Umbrella motion of fluoroamine

Let x measure the pyramidal distortion at N in fluoroamine (SMILES NF), as mass-weighted distance from planarity along a relaxed path, in units of 0.87 √u Å. In cm⁻¹, on the whole line,

H = −22.3 d²/dx² + V, V = −11995x² + 6236x⁴.

V was fitted to CCSD(T)/def2-TZVPP energies for |x| ≤ 1.2 (rms error 200 cm⁻¹); the rounded numbers define H. Bound the lowest even and odd levels, E₀ and E₁, and their difference δ. All claims are about this model, not about experiment.

Bounds, including derived ones and any figure marked "at most", are rounded outwards (lower ones down, upper ones up). Ratios and the percentage come from the printed numbers.

V has minima of −5768.1 at x = ±0.981, with harmonic quantum 1463. A tangent to V as a function of x² is an oscillator that lies under it:

V ≈ −5773.5 + 5.5584x² + 6236(x² − 0.9622)².

Dropping the last term gives E₀ ≥ −5763, from −5773.5 + √(22.3·5.5584). That falls short of the best upper bound below by 99% of the zero-point energy, 719.4. The tangent at x² = 0.966 gives E₁ ≥ −5717, from −5819.2 + 3√(22.3·52.952).

Bazley and Fox keep part of what was dropped: R² ≥ RPR for any projector P. For that take

V = −27500.76 + 14196.2x² + 6236(x² − 2.1)².

Its oscillator has states |n⟩ at −27500.76 + 562.650(2n + 1), and R = x² − 2.1 has ⟨n|R|n⟩ = 0.01982(2n + 1) − 2.1 and ⟨n + 2|R|n⟩ = 0.01982√((n + 1)(n + 2)). The rest of V is 6236R². With P on the first N states of a given parity, only finitely many levels move. For N = 1, R|0⟩ = −2.08|0⟩ + 0.02803|2⟩, so the even block is

[46.1, −363.5; −363.5, −24682.6],

with lowest eigenvalue at least −24688; the first unmoved even level is −22440. The smaller of the two bounds E₀, and is still below the tangent bound. Upper ends in the table are Ritz values in the same N + 1 states.

The width, and δ, are taken from the bounds on E₀ and E₁ before rounding.

N | E₀ | width of E₀ | δ | time
1 | [−24688, −542] | 24000 | ≤ 24000 | 9 ms
5 | [−15715, −3797] | 12000 | ≤ 12000 | 10 ms
10 | [−5118, −5042] | 74 | ≤ 70 | 20 ms
15 | [−5048.74440, −5048.74384] | 0.00055 | ≤ 0.00057 | 20 ms
20 | [−5048.743868, −5048.743867] | 1.8×10⁻⁸ | [1.2974×10⁻⁵, 1.3003×10⁻⁵] | 30 ms
25 | [−5048.743868, −5048.743867] | 1.2×10⁻¹² | [1.29854×10⁻⁵, 1.29855×10⁻⁵] | 40 ms

The two brackets separate at N = 20. At N = 10 the lower bound on E₀ is off by at most 70 and the upper one by at most 6.8. The last row also gives E₂ in [−3662.0581, −3662.0580] and E₃ in [−3662.0554, −3662.0553]. Since E₀ < V(0) = 0, the ground state of fluoroamine dips at planarity; the higher eigenvalues of the last row's matrices show that exactly 10 levels lie below the barrier. The splitting is 389.29 to 389.30 kHz. The semiclassical estimate 1463·exp(−17.397)/√(eπ) = 1.39×10⁻⁵, with the barrier integral at the harmonic level, is 1.07 times δ.

With the same V and other masses, and R chosen afresh for each:

change | kinetic coefficient | N | E₀ | δ | lower end/1.29854×10⁻⁵
D for H throughout | 13.4 | 30 | [−5208.32, −5208.31] | [2.5962×10⁻⁸, 2.5963×10⁻⁸] | 0.00200
T for H throughout | 10.4 | 35 | [−5274.18, −5274.17] | [6.2670×10⁻¹⁰, 6.2671×10⁻¹⁰] | 4.83×10⁻⁵

Gaps and ratios use the printed bounds unless stated. Intermediate decimals and uncertified values are each rounded from full precision. The final bounds are the row N = 25, and the worked block is the row N = 1.